Casimir bounds for Cr₁₃ as a 13-site fragment of the face-centred cubic lattice

All 13 sites are Cr³⁺ (s = 3/2). H = Σ J Sᵢ·Sⱼ over 28 bonds (model values, cm⁻¹):
J = 16 on 1–3, 1–6, 2–3, 2–6, 2–7, 3–4, 3–5, 3–6, 3–7, 3–8, 4–8, 5–7, 5–8, 6–7, 6–9, 6–10, 6–11, 7–8, 7–10, 7–11, 7–13, 8–11, 8–12, 8–13, 9–11, 10–11, 11–12, 11–13
Bound E₀, the lowest of its 6.7×10⁷ energies, by splitting H into solvable pieces.

Bounds, including those in the coupled state's steps, are rounded outwards (lower ones down, upper ones up). Gaps, the slack and its shares come from the printed numbers.

If H is a sum of pieces, E₀ is at least the sum of their lowest eigenvalues. S(A) sums the spins on the sites A, so S(A)² = Σ s(s+1) + 2Σ Sᵢ·Sⱼ. Two such spins of sizes a and b, coupled to c (written a ⊗ b → c), have S(A)·S(B) = [c(c+1) − a(a+1) − b(b+1)]/2. Images are under the 8 symmetries generated by (3 6)(4 9)(5 10)(8 11) and (1 4)(2 5)(6 8)(9 12)(10 13).

Minimizing each bond, E₀ ≥ −28×16×(3/2)×(3/2 + 1) = −1680. That would need S₇·S(2,3,5,6,8,10,11,13) = −8×3.75 = −30, below its minimum −19.5.

A star is a site with some of its neighbours. A linear program shares the couplings among stars:
  16 S₇·S(2,3,5,6,8,10,11,13) ≥ −16×(3/2)×(12 + 1) = −312
  8 S₃·S(1,2,4,5,6) ≥ −8×(3/2)×(15/2 + 1) = −102 [8 images]
Pairs in several pieces get their full J: 2×8 = 16 on 1–3, 2–3, 3–6 (and pairs equivalent by symmetry). So E₀ ≥ −312 − 8×102 = −1128. No weights do better: ⟨Sᵢ·Sⱼ⟩ = −3 on 1–3; −2.25 on 2–3, 3–6, 3–7; −2.625 on 2–7 (and images) obeys all such inequalities at this energy. But it makes S(2,3,6,7)² = 15 + 2×(−5×2.25 − 2.625) = −12.75, below its minimum 0.

Adding triangles and tetrahedra:
  8 S₃·S(1,2,4,5) ≥ −8×(3/2)×(6 + 1) = −84; likewise S₆·S(1,2,9,10), S₈·S(4,5,12,13) and S₁₁·S(9,10,12,13)
  8 S₇·S(2,5,10,13) ≥ −8×(3/2)×(6 + 1) = −84
  4 S(2,3,6,7)² ≥ 0; likewise S(3,5,7,8)², S(6,7,10,11)² and S(7,8,11,13)²
  4 S(1,3,6)² ≥ 4×(1/2)×(3/2) = 3; likewise S(3,4,8)², S(6,9,11)² and S(8,11,12)²
Pairs in several pieces get their full J: 2×8 = 16 on 1–3, 2–3, 2–7, 3–6, 3–7 (and pairs equivalent by symmetry). Subtract the squares' s(s+1) terms, 112×3.75 = 420. So E₀ ≥ −4×84 − 84 + 4×3 − 420 = −828. Bicliques such as S(3,7)·S(2,5,6,8) gain nothing.

S(A)², S(B)² and S(A)·S(B) commute, so mixed pieces are solvable too, bonded or not:
  16 S₂·S(3,6,7) + 4 S(3,6,7)² is least at 3/2 ⊗ 5/2 → 1: 16×(−5.25) + 4×8.75 = −49 [4 images]
  16 S₁·S(3,6) + 4 S(3,6)² is least at 3/2 ⊗ 3 → 3/2: 16×(−6) + 4×12 = −48 [4 images]
Pairs in several pieces get their full J: 2×8 = 16 on 3–6, 3–7 (and pairs equivalent by symmetry). Subtract the squares' s(s+1) terms, 80×3.75 = 300. So E₀ ≥ −4×49 − 4×48 − 300 = −688.

Any state's mean energy bounds E₀ from above. A collinear state with 3, 6, 8, 11 down frustrates 2–7, 3–6, 3–8, 5–7, 6–11, 7–10, 7–13, 8–11 and gives −20×36 + 8×36 = −432. In a coupled state Sᵢ acts as gᵢS(A) (projection theorem), with g = 1 at first. Joining A to B adds the energy K times the product S(A)·S(B), where K = Σ J gᵢgⱼ over the bonds between them:
  Align S(2,5) to 3: g = 1/2.
  Align S(4,12,13) to 9/2: g = 1/3.
  Align S(9,10) to 3: g = 1/2.
  S(2,5) with S₇, 3 ⊗ 3/2 → 5/2: product (8.75 − 12 − 3.75)/2 = −3.5, K = 2×16×(1/2) = 16, energy −56; g scales by (12 − 3.5)/8.75 = 34/35 and 1/35.
  S(4,12,13) with S₈, 9/2 ⊗ 3/2 → 3: product (12 − 24.75 − 3.75)/2 = −8.25, K = 3×16×(1/3) = 16, energy −132; g scales by (24.75 − 8.25)/12 = 11/8 and −3/8.
  S(4,8,12,13) with S(9,10), 3 ⊗ 3 → 6: product (42 − 12 − 12)/2 = 9, K = 0, energy 0; g scales by 1/2 and 1/2.
  S₁ with S(2,5,7), 3/2 ⊗ 5/2 → 4: product (20 − 3.75 − 8.75)/2 = 3.75, K = 0, energy 0; g scales by (3.75 + 3.75)/20 = 3/8 and 5/8.
  S(4,8,9,10,12,13) with S₁₁, 6 ⊗ 3/2 → 9/2: product (24.75 − 42 − 3.75)/2 = −10.5, K = 16×(−3/16) + 2×16×(1/4) + 2×16×(11/48) = 37/3, energy −129.5; g scales by (42 − 10.5)/24.75 = 14/11 and −3/11.
  S(1,2,5,7) with S₃, 4 ⊗ 3/2 → 5/2: product (8.75 − 20 − 3.75)/2 = −7.5, K = 16×(3/8) + 2×16×(17/56) + 16×(1/56) = 16, energy −120; g scales by (20 − 7.5)/8.75 = 10/7 and −3/7.
  S(1,2,3,5,7) with S(4,8…13), 5/2 ⊗ 9/2 → 7: product (56 − 8.75 − 24.75)/2 = 11.25, K < −1.97928, energy < −22.266; g scales by (8.75 + 11.25)/56 = 5/14 and 9/14.
  S(1…5,7…13) with S₆, 7 ⊗ 3/2 → 11/2: product (35.75 − 56 − 3.75)/2 = −12, K = 16×(75/392) + 16×(425/2744) + 16×(−15/98) + 16×(25/2744) + 2×16×(9/44) + 16×(−27/154) > 6.97641, energy < −83.716.
So E₀ ≤ −56 − 132 − 129.5 − 120 − 22.266 − 83.716 < −543.48, with S = 11/2.

method | certified E₀ | relative gap to −598.83
28 bonds | ≥ −1680.00 | 181%
+ 747 stars | ≥ −1128.00 | 88%
+ 24 triangles and tetrahedra | ≥ −828.00 | 38%
+ 63 bicliques | ≥ −828.00 | 38%
8 pieces as above | ≥ −688.00 | 15%
best mixed pieces found on pairs, ≤ 6 connected sites, stars or bicliques (0.4 s) | ≥ −682.14 | 14%
SDP, ⟨O†O⟩ ≥ 0 for O linear in the spins (16 moments, <0.1 s) | ≥ −780.01 | 30%
SDP, O quadratic (461 moments, 0.4 s) | ≥ −615.40 | 2.8%
collinear | ≤ −432.00 | 28%
coupled | ≤ −543.48 | 9.2%
matrix-product state (80 multiplets kept, S = 11/2, 4 s) | ≤ −598.83 | 0

Uncertified ⟨Sᵢ·Sⱼ⟩, averaged over images, in the matrix-product state (coupled state in brackets): −2.53 (−2.44) on 1–3, −2.16 (−2.23) on 2–3, −1.22 (−0.83) on 2–7, 1.52 (1.76) on 3–6, −0.26 (−0.10) on 3–7. The last split's slack, −598.83 + 688 = 89.17, divides among its pieces by how far their means in that state (from unrounded correlations) exceed their minima:
piece | mean | minimum | share with images
16 S₂·S(3,6,7) + 4 S(3,6,7)² | −35.75 | −49 | 59%
16 S₁·S(3,6) + 4 S(3,6)² | −39.0 | −48 | 40%
Rounding makes the shares total 99%.